Two-dimensional BHe⁶⁺ at a bond length of 0.5, odd in x: a lower bound from the local energy, built term by term

An electron moves in the xz plane around two fixed nuclei on the z axis: A, of charge 5, at z = −0.25, and B, of charge 2, at z = 0.25. The boron nucleus is A, not B. The electron's distances are a from A and b from B. E is the lowest level that is odd in x. In atomic units, without the constant Coulomb energy between A and B,
  H = −∇²/2 + V, with V = −5/a − 2/b.
A large variational calculation gives E ≈ −8.87117 (computed), and the continuum for this symmetry starts at 0. The task is to prove a lower bound without a basis set.

Use the elliptic coordinates λ = 2(a + b) and μ = 2(a − b), and let p = λ² − μ², so that λ ≥ 1, −1 ≤ μ ≤ 1 and V = 12μ/p − 28λ/p. The lowest state is unique and has no nodes beyond those that its symmetry forces, so it is χ times a function of λ and μ, where χ = x. As ∇²χ = 0, ∇²(χf) = χΔf, where Δf = ∇²f + 2∇χ·∇f/χ. Then
  |∇λ|² = 16(λ² − 1)/p, |∇μ|² = 16(1 − μ²)/p, ∇λ·∇μ = 0, Δλ = 48λ/p, Δμ = −48μ/p.

The local energy of φ = χ exp(−S) is
  W = Hφ/φ = V + ΔS/2 − |∇S|²/2.
For any state ψ of this form, integration by parts gives ⟨ψ|H − W|ψ⟩ = ∫|∇ψ − ψ∇φ/φ|²/2 ≥ 0, so E ≥ inf W (Barta's inequality). Here S must be finite inside the region. It may have cusps, but no kink across a line, which would add a delta function to W. W is concave in the coefficients of S, so optimizing them is a convex problem with one constraint for each configuration, and only a few constraints are active. Adding a multiple of f to S changes W at the rate Δf/2 − ∇S·∇f. It can raise the best bound by at most its coefficient times the sum of these rates, weighted by the active constraints' Lagrange multipliers. Limits are for ε → 0⁺. Where W diverges, the constraint is that its leading coefficient is not negative, and the rates are those of that coefficient. The rates use the printed coefficients. Multipliers and optimized values are only computed. The multipliers add up to 1, apart from those where W diverges, and negligible ones are left out. “Proved” means that W ≥ the bound, with its denominators cleared, was verified rigorously for all configurations by Bernstein subdivision. Proved bounds are rounded down, and the gaps and their percentages come from the bounds and E as printed.

Start with S = αλ + βμ, for which
  W = −8α²(λ² − 1)/p − 8β²(1 − μ²)/p + 4(6α − 7)λ/p + 12(1 − 2β)μ/p.
With β = 0.5 and α = 1.17, E ≥ −11 is proved, which leaves a gap of 2.1 to the computed E.
At the optimum, the active constraints are:
  (1) λ = 3, μ = 1 (on the axis, 0.50 from B): W = −8α² + 9α − 3β − 9, multiplier 1
  (2) λ = 1, μ = ε − 1 (at A): εW → 12α + 12β − 20, multiplier 0.53
  (3) λ = 1 + ε, μ = 1 (at B): εW → 12α − 12β − 8, multiplier 0.28
Constraint (1) lies on μ = 1, where
  W = −8α² + 12(1 − 2β)/(λ² − 1) + 4(6α − 7)λ/(λ² − 1).

Each new term comes from a scan of simple ones, with constants sized from the variational wave function. Every candidate in turn is added, with all the coefficients roughly optimized, and one is picked by how much of the gap it closes, with a penalty for a long Δf. The other candidates shown are sampled afterwards, favouring those that gain, but leaving out any that beat it or nearly tie. Pairs of the candidates shown are tried too, though some may be skipped. A pair is kept only if it looks clearly better than those tried that include the term picked and have no tiny coefficient. The search also tries dropping a term that it added earlier, or changing any constant in it. These tries are reported only when they are adopted.

Round 1. About 40 candidates are tried for a term γf, including these:
  f = μ³, Δf = 48(2μ − 5μ³)/p.
  f = μ⁴, Δf = 192(μ² − 2μ⁴)/p.
  f = ln(4 − μ), Δf = (48μ/(4 − μ) − 16(1 − μ²)/(4 − μ)²)/p.
  f = λ², Δf = 32(4λ² − 1)/p. It makes ε²W → −32γ² at λ = 1/ε + 1, μ = 0, so γ = 0.
  f = 1/(3 + μ), Δf = (48μ/(3 + μ)² + 32(1 − μ²)/(3 + μ)³)/p.
With all the coefficients optimized again:
  f | rates at (1), (2), (3) | weighted sum | best γ | bound
  μ³ | −9, 36, −36 | 0 | no gain (meaning under about 1% of what is left to gain)
  μ⁴ | −12, −48, −48 | −51 | −0.070 | −9.48
  ln(4 − μ) | 1, −2.4, 4 | 0.85 | 3.3 | −9.01
  1/(3 + μ) | 0.19, −3, 0.75 | −1.2 | −2.8 | −9.38
Keep ln(4 − μ), so that S = αλ + βμ + γ ln(4 − μ).
With γ = 3.3, β = 1.368 and α = 1, E ≥ −9.015 is proved, which leaves a gap of 0.14.
At the optimum, the active constraints are:
  (1) λ = 2, μ = −0.63 (0.34 from A): multiplier 0.63
  (2) λ = 2, μ = 0.4 (0.40 from B): multiplier 0.37

Round 2. About 35 candidates are tried for a term δf, including these:
  f = μ⁴.
  f = 1/λ², Δf = −96/(λ⁴p).
  f = μ²/(1 + μ²), Δf = −32(7μ² − 1)/((1 + μ²)³(λ² − μ²)).
  f = ln(1 + λ), Δf = (48λ/(1 + λ) − 16(λ² − 1)/(1 + λ)²)/p.
  f = 1/λ, Δf = −16(2/λ³ + 1/λ)/p.
  f = ln(1.5 − μ), Δf = (48μ/(1.5 − μ) − 16(1 − μ²)/(1.5 − μ)²)/p.
With all the coefficients optimized again:
  f | rates at (1), (2) | weighted sum | best δ | bound
  μ⁴ | 3.9, 2.3 | 3.3 | 0.00079 | −9.010
  1/λ² | 2.5, 2.3 | 2.4 | 0.021 | −8.964
  μ²/(1 + μ²) | −1.8, −1.3 | −1.6 | −0.0023 | −9.009
  ln(1 + λ) | −0.74, −0.69 | −0.72 | −0.17 | −8.887
  1/λ | 1.7, 1.6 | 1.7 | 0.047 | −8.940
  ln(1.5 − μ) | −1.44, 2.26 | −0.071 | −0.031 | −9.010
Keep ln(1 + λ), so that S = αλ + βμ + γ ln(4 − μ) + δ ln(1 + λ).
With δ = −0.174, γ = 3.3, β = 1.3663 and α = 1.054, E ≥ −8.8874 is proved, which leaves a gap of 0.016.
At the optimum, the active constraints are:
  (1) λ = 1.83, μ = −0.63 (0.30 from A): multiplier 0.55
  (2) λ = 1.83, μ = 0.37 (0.37 from B): multiplier 0.34
  (3) λ = 1/ε + 1, μ = 0 (far away, in the midplane): W → −8α², multiplier 0.11
Constraint (3) lies on λ = 1/ε + 1, where
  W → −8α².

Round 3. About 35 candidates are tried for a term ηf, including these:
  f = μ/λ, Δf = −32(μ/λ³ + 2μ/λ)/p.
  f = μ⁴.
  f = ln(λ² + μ²), Δf = 64(1 + λ² + μ²)/(λ² + μ²)².
  f = ln(10 + λ − μ), Δf = (48(λ + μ)/(10 + λ − μ) + 16(μ² − λ²)/(10 + λ − μ)²)/p.
  f = ln(λ), Δf = 16(1/λ² + 2)/p.
  f = λ². It makes ε²W → −32η² at λ = 1/ε + 1, μ = 0, so η = 0.
With all the coefficients optimized again:
  f | rates at (1), (2), (3) | weighted sum | best η | bound
  μ/λ | 0.74, −2.1, 0 | −0.31 | −0.0021 | −8.8864
  μ⁴ | 4.8, 2.6, 0 | 3.5 | 0.00075 | −8.8845
  ln(λ² + μ²) | −0.80, −0.80, 0 | −0.71 | −0.0037 | −8.8842
  ln(10 + λ − μ) | −0.11, 0.53, 0 | 0.12 | 0.075 | −8.8820
  ln(λ) | −0.68, −0.62, 0 | −0.58 | −0.012 | −8.8799
Keep ln(λ), so that S = αλ + βμ + γ ln(4 − μ) + δ ln(1 + λ) + η ln(λ).
With η = −0.012, δ = −0.1558, γ = 3.28, β = 1.3614 and α = 1.05357, E ≥ −8.8801 is proved, which leaves a gap of 0.0089.
At the optimum, the active constraints are:
  (1) λ = 2.08, μ = −0.63 (0.36 from A): multiplier 0.7193
  (2) λ = 2.07, μ = 0.37 (0.43 from B): multiplier 0.16
  (3) λ = 1, μ = 0.37 (between A and B, 0.16 from B): multiplier 0.06
  (4) λ = 1/ε + 1, μ = 0 (far away, in the midplane): W → −8α², multiplier 0.06
  (5) λ = 1, μ = −0.6 (between A and B, 0.10 from A): multiplier 0.0007
Constraint (3) lies on λ = 1, where
  W = 4(6α + 3δ + 6η − 7)/(1 − μ²) + 12(1 − 2β)μ/(1 − μ²) + 24γμ/((1 − μ²)(4 − μ)) − 8γ/(4 − μ)² − 8(β − γ/(4 − μ))².

Round 4. About 30 candidates are tried for a term ζf, including these:
  f = μ²/(1 + μ²).
  f = μ², Δf = 32(1 − 4μ²)/p.
  f = μ⁶, Δf = 96(5μ⁴ − 8μ⁶)/p.
  f = ln(λ² + μ²).
  f = 1/(1.5 − μ), Δf = (32(1 − μ²)/(1.5 − μ)³ − 48μ/(1.5 − μ)²)/p.
With all the coefficients optimized again:
  f | rates at (1), (2), (3), (4), (5) | weighted sum | best ζ | bound
  μ²/(1 + μ²) | −1.6, −0.76, −3.7, 0, −8.4 | −1.5 | −0.0023 | −8.8774
  μ² | −0.372, 0.617, 2.97, 0, 1.45 | 0.010 | no gain
  μ⁶ | 4.5, 0.78, 3.8, 0, 25 | 3.6 | 0.00039 | −8.8786
  ln(λ² + μ²) | −3.26, −3.21, 48.1, 0, 50.0 | 0.062 | no gain
  1/(1.5 − μ) | 0.75, −0.56, −2.7, 0, 4.5 | 0.29 | 0.0086 | −8.8776
Keep μ²/(1 + μ²), so that S = αλ + βμ + γ ln(4 − μ) + δ ln(1 + λ) + η ln(λ) + ζμ²/(1 + μ²).
With ζ = −0.0022, η = −0.012, δ = −0.1561, γ = 3.23, β = 1.3491 and α = 1.05342, E ≥ −8.8776 is proved, which leaves a gap of 0.0064.
At the optimum, the active constraints are:
  (1) λ = 2.08, μ = 0.18 (0.48 from B): multiplier 0.656
  (2) λ = 2.08, μ = −0.78 (0.33 from A): multiplier 0.25
  (3) λ = 1/ε + 1, μ = 0 (far away, in the midplane): W → −8α², multiplier 0.06
  (4) λ = 1, μ = −0.78 (between A and B, 0.055 from A): multiplier 0.03
  (5) λ = 1, μ = 0.2 (between A and B, 0.20 from B): multiplier 0.004

Round 5. About 30 candidates are tried for a term κf, including these:
  f = μ².
  f = ln(1.5 − μ).
  f = μ²/(10 + λ), Δf = (32(1 − 4μ²)/(10 + λ) − 48λμ²/(10 + λ)² + 32μ²(λ² − 1)/(10 + λ)³)/p.
  f = ln(10 + λ − μ).
With all the coefficients optimized again:
  f | rates at (1), (2), (3), (4), (5) | weighted sum | best κ | bound
  μ² | 2.6, −4.4, 0, −42, 11 | −0.61 | −0.0081 | −8.8754
  ln(1.5 − μ) | 1.1, −1.9, 0, −18, 5.2 | −0.27 | −0.025 | −8.8743
  μ²/(10 + λ) | 0.21, −0.36, 0, −4.1, 0.97 | −0.071 | −0.053 | −8.8767
  ln(10 + λ − μ) | 0.12, −0.42, 0, 2.0, 3.4 | 0.047 | 0.023 | −8.8768
Keep ln(1.5 − μ), so that S = αλ + βμ + γ ln(4 − μ) + δ ln(1 + λ) + η ln(λ) + ζμ²/(1 + μ²) + κ ln(1.5 − μ).
With κ = −0.025, ζ = −0.0027, η = −0.012, δ = −0.15648, γ = 3.3444, β = 1.36246 and α = 1.05323, E ≥ −8.8745 is proved, which leaves a gap of 0.0033.

In all, S = 1.05323λ + 1.36246μ + 3.3444 ln(4 − μ) − 0.15648 ln(1 + λ) − 0.012 ln(λ) − 0.0027μ²/(1 + μ²) − 0.025 ln(1.5 − μ)
gives E ≥ −8.8745. The gap is 0.16% of the first one, and 0.038% of the binding energy. Optimized, all the terms give −8.8743, and leaving out one that was added earlier would give:
  without ln(4 − μ): −9.037
  without ln(1 + λ): −8.900
  without ln(λ): −8.8811
  without μ²/(1 + μ²): −8.8780